A positive trion: a moment bootstrap for the energy, and which identities to add

Particles 1, 2 and 3 move with masses 4, 4 and 1 and charges 1, 1 and −1, and their centre of mass is at rest. The distances of 1 and 2 from 3 are a and b, and from each other u. Throughout, ∇² stands for Σ∇ᵢ²/mᵢ and ∇f·∇g for Σ∇ᵢf·∇ᵢg/mᵢ, summed over the moving particles. E is the ground-state energy. In units with ħ = 1, in which the Coulomb energy of unit charges at unit distance is 1,
  H = −∇²/2 + V, with V = −1/a − 1/b + 1/u.
A large variational calculation gives E ≈ −0.430096 (computed), and the continuum starts at −0.4. The task is to prove a lower bound without a basis set.

Use Hylleraas's coordinates s = a + b, t = a − b and u. Let p = ab, and let c = (a² + b² − u²)/(2ab) be the cosine of the angle at 3. So V = 1/u − s/p, and the configurations are |t| ≤ u ≤ s. The lowest state is unique and has no nodes, so it is a function of s, t and u that is even in t. With Δ = ∇²,
  |∇s|² = 5/2 + 2c, |∇t|² = 5/2 − 2c, |∇u|² = 1/2, ∇s·∇t = 0, ∇s·∇u = s(1 − c)/(4u), ∇t·∇u = t(1 + c)/(4u), Δs = 5s/(2p), Δt = −5t/(2p), Δu = 1/u.

Let ψ be the lowest state, ⟨X⟩ the mean of X with weight |ψ|², and g = ∇ ln ψ. For any function f, ⟨f(H − E)⟩ = 0, which after integrating by parts reads
  ⟨f|g|²/2 + f(V − E) − Δf/4⟩ = 0.
For any vector field Y, integrating by parts gives
  ⟨Y·g + div Y/2⟩ = 0,
where div(h∇v) = ∇h·∇v + hΔv. Here Y and ∇f must stay bounded near the charges, have no jumps, and grow at most like a power, so that no boundary term is left. The bootstrap keeps a few of these identities, forgets that they come from a wave function, and allows any probability distribution of the configuration and of g that satisfies them. The bound is the lowest energy of any allowed distribution. An identity that this distribution already satisfies can't improve it alone. One that it violates may not either, if other distributions tie with it. To prove a bound, add the identities with multipliers, so that f and Y become sums, and κ multiplies the virial theorem, ⟨|g|²/2 − V′/2⟩ = 0, where V′ is the derivative of V with respect to a dilation, which multiplies each term by its degree in length. Completing the square in g gives
  ⟨f(V − E) − κV′/2 − Δf/4 + div Y/2 − |Y|²/(2(f + κ))⟩ ≤ 0, provided that f ≥ 0 and f + κ ≥ 0.
So if the function in these brackets is nowhere negative with E₀ in place of E, then (E − E₀)⟨f⟩ ≥ 0, and E ≥ E₀. “Proved” means that this was verified rigorously for all configurations by Bernstein subdivision. Proved bounds are rounded down, and the gaps and their percentages come from the bounds and E as printed. Limits are for ε → 0⁺, and a vanishing probability can still add to a mean that is large there. The distributions are rounded, so they meet even the kept identities only to within about 3% of their terms.

Each round scans a list of 25 simple identities for single additions, taking each f with its matching Y. It also looks for groups, by adding all the identities up to some degree and, if they gain, dropping the least useful in turn. It sets aside additions that gain too little, are numerically doubtful, or would bring more than 8 new identities or 20 in all. Of the rest it keeps the one with the largest estimate of ln(old gap/new gap)/(n + 1), even if another has a better bound. Here n is the number of identities added, and the gap is to the computed E. Any other additions shown are picked afterwards, and only if their bounds are worse and don't nearly tie. The tests on the distributions also come afterwards, and play no part in the choice.

Start with (1) and (2):
  (1) f = 1: ⟨|g|²⟩/2 + ⟨1/u⟩ − ⟨s/p⟩ − E = 0.
  (2) Y = ∇s: ⟨∇s·g⟩ + 5⟨s/p⟩/4 = 0.
With f = 1 and Y = 0.8∇s, E ≥ −1.44 is proved, which leaves a gap of 1.0 to the computed E.
The allowed distribution with the lowest energy is about this one (computed), which no wave function has:
  probability 1 at s = 2/ε, t = 1/ε, u = 1/ε (both far away, in line on the same side of 3), with g = −0.8∇s
  probability 1.4ε at s = 5 + ε, t = 5, u = 5 (particle 2 at 3, in line on the same side of 3), with g = −0.8∇s

Round 1. Some of the candidate identities, tested on this distribution with E = −1.44:
  (3) f = u: ⟨u|g|²⟩/2 − ⟨1/u⟩/4 + 1 − ⟨su/p⟩ − E⟨u⟩ = 0.
    Here the left side tends to +∞.
  (4) Y = u∇s: ⟨u∇s·g⟩ + ⟨s(1 − c)/u⟩/8 + 5⟨su/p⟩/4 = 0.
    Here the left side tends to −∞.
  (5) Y = t∇t: ⟨t∇t·g⟩ + 5/4 − 5⟨t²/p⟩/4 − ⟨c⟩ = 0.
    Here the left side is 0 + 1.3 − 19.2 − 1.0 ≈ −18.9.
  (6) Y = ∇u: ⟨∇u·g⟩ + ⟨1/u⟩/2 = 0.
    Here the left side is 0 + 0 ≈ 0.00.
  (7) f = s: ⟨s|g|²⟩/2 + ⟨s/u⟩ − 5⟨s/p⟩/8 − ⟨s²/p⟩ − E⟨s⟩ = 0.
    Here the left side tends to +∞.
  (8) Y = s∇s: ⟨s∇s·g⟩ + 5/4 + 5⟨s²/p⟩/4 + ⟨c⟩ = 0.
    Here the left side tends to −∞.
Adding identities to those kept so far would give (computed):
  (3), (4) and (5): E ≥ −0.52
  (6): no gain (meaning under about 1% of what is left to gain)
  (7) and (8): no gain
Keep (3), (4) and (5). Leaving one of them out would give, for example (computed):
  (3) and (5) alone: no gain
  (3) and (4) alone: no gain
With f = 1 + 0.9u and Y = (0.8 + 0.4u)∇s − 0.4t∇t, E ≥ −0.518 is proved, which leaves a gap of 0.088.
The allowed distribution with the lowest energy is about this one (computed), which no wave function has:
  probability 1 at s = 3.65, t = 1.76, u = 2.48 (66° apart as seen from 3), with g = −0.554∇s + 0.218∇t
  probability 0.017ε² at s = ε + ε², t = ε, u = ε (both at 3, in line on the same side of 3), with g = −0.8∇s
  probability 0.015ε² at s = 1/ε² + 1/ε, t = 1/ε², u = 1/ε² + 1/ε (both far away, in line on opposite sides of 3), with g = −0.444∇s + 0.444∇t

Round 2. Some of the candidate identities, tested on this distribution with E = −0.518:
  (6) as above.
    Here the left side is −0.067 + 0.202 ≈ 0.135.
  (9) Y = u∇u: ⟨u∇u·g⟩ + 3/4 = 0.
    Here the left side is −0.171 + 0.750 ≈ 0.579.
  (10) f = s²: ⟨s²|g|²⟩/2 − 5/4 + ⟨s²/u⟩ − 5⟨s²/p⟩/4 − ⟨c⟩ − ⟨s³/p⟩ − E⟨s²⟩ = 0.
    Here the left side tends to +∞.
  (11) Y = s²∇s: ⟨s²∇s·g⟩ + ⟨s(5 + 4c)⟩/2 + 5⟨s³/p⟩/4 = 0.
    Here the left side tends to −∞.
  (12) f = t²: ⟨t²|g|²⟩/2 − 5/4 + ⟨t²/u⟩ + 5⟨t²/p⟩/4 + ⟨c⟩ − ⟨st²/p⟩ − E⟨t²⟩ = 0.
    Here the left side tends to +∞.
  (13) Y = t²∇s: ⟨t²∇s·g⟩ + 5⟨st²/p⟩/4 = 0.
    Here the left side tends to −∞.
  (14) The virial theorem, from ⟨[H, G]⟩ = 0 for the generator G of dilations: ⟨|g|²⟩/2 + ⟨1/u⟩/2 − ⟨s/p⟩/2 = 0.
    Here the left side is 0.548 + 0.202 − 0.731 ≈ 0.019.
Adding identities to those kept so far would give (computed):
  (6): E ≥ −0.503
  (9): E ≥ −0.485
  (10) and (11): no gain
  (12) and (13): no gain
  (14): no gain
Keep (9). With f = 1 + 1.33u and Y = (0.9 + 0.6u)∇s − 0.5t∇t + 0.4u∇u, E ≥ −0.486 is proved, which leaves a gap of 0.056.
The allowed distribution with the lowest energy is about this one (computed), which no wave function has:
  probability 1 at s = 4.3, t = 2.29, u = 3.24 (78° apart as seen from 3), with g = −0.536∇s + 0.216∇t − 0.244∇u
  probability 0.62ε at s = 1.1/ε, t = 0, u = 0.1/ε (both far away, 10° apart as seen from 3), with g = −0.451∇s − 0.301∇u
  probability 0.017ε² at s = 1/ε² + 1/ε, t = 1/ε², u = 1/ε² + 1/ε (both far away, in line on opposite sides of 3), with g = −0.451∇s + 0.376∇t − 0.301∇u

Round 3. Some of the candidate identities, tested on this distribution with E = −0.486:
  (6) as above.
    Here the left side is −0.217 + 0.154 ≈ −0.063.
  (8) as above.
    Here the left side is −8.38 + 1.25 + 6.98 + 0.21 ≈ 0.06.
  (15) Y = tu∇t: ⟨tu∇t·g⟩ + ⟨t²(1 + c)/u⟩/8 + 5⟨u⟩/4 − 5⟨t²u/p⟩/4 − ⟨uc⟩ = 0.
    Here the left side tends to +∞.
  (12) as above.
    Here the left side tends to +∞.
  (13) as above.
    Here the left side tends to −∞.
  (16) f = su: ⟨su|g|²⟩/2 + ⟨s(c − 3)/u⟩/8 + ⟨s⟩ − 5⟨su/p⟩/8 − ⟨s²u/p⟩ − E⟨su⟩ = 0.
    Here the left side tends to +∞.
  (17) Y = su∇s: ⟨su∇s·g⟩ + ⟨s²(1 − c)/u⟩/8 + 5⟨u⟩/4 + 5⟨s²u/p⟩/4 + ⟨uc⟩ = 0.
    Here the left side tends to −∞.
  (10) as above.
    Here the left side tends to +∞.
  (14) as above.
    Here the left side is 0.505 + 0.154 − 0.649 ≈ 0.010.
Adding identities to those kept so far would give (computed):
  (6), (8), (10), (12), (13), (15), (16) and (17): E ≥ −0.444
  (14): no gain
  (6): E ≥ −0.475
Keep (6), (8), (10), (12), (13), (15), (16) and (17). Leaving one of them out would give, for example (computed):
  (6), (8), (10), (12), (13), (15) and (17) alone: E ≥ −0.450
  (6), (8), (10), (12), (13), (15) and (16) alone: E ≥ −0.451
With f = 1 + 0.75u + 0.009s² + 0.02su + 0.079t² and Y = (0.8045 + 0.083s + 0.248u + 0.01su + 0.036t²)∇s + (−0.21t − 0.0404tu)∇t + (0.61u − 1.3)∇u, E ≥ −0.4447 is proved, which leaves a gap of 0.015.

Round 4. Some of the candidate identities:
  (18) Y = s∇u: ⟨s∇u·g⟩ + ⟨s(5 − c)/u⟩/8 = 0.
  (19) Y = t²∇u: ⟨t²∇u·g⟩ + ⟨t²(3 + c)/u⟩/4 = 0.
  (20) Y = u²∇s: ⟨u²∇s·g⟩ + ⟨s(1 − c)⟩/4 + 5⟨su²/p⟩/4 = 0.
Adding identities to those kept so far would give (computed):
  (14): E ≥ −0.4427
  (7): E ≥ −0.4435
  (20): E ≥ −0.4430
  (11): E ≥ −0.4434
  (11), (14), (18) and (19): E ≥ −0.4398
Keep (11), (14), (18) and (19). Leaving one of them out would give, for example (computed):
  (14), (18) and (19) alone: E ≥ −0.4420
  (11), (18) and (19) alone: E ≥ −0.4416
With f = 1 + 0.871u + 0.023s² + 0.022su + 0.108t², Y = (1.05 + 0.076s + 0.32u + 0.01s² + 0.01su + 0.047t²)∇s + (−0.23t − 0.0554tu)∇t + (−1.7 − 0.15s + 0.904u + 0.03t²)∇u and κ = 0.6, E ≥ −0.4404 is proved, which leaves a gap of 0.010.
One more round was tried, but did not end in a better proved bound.

With 18 identities, the gap is 1.0% of the first one, and 34% of the binding energy.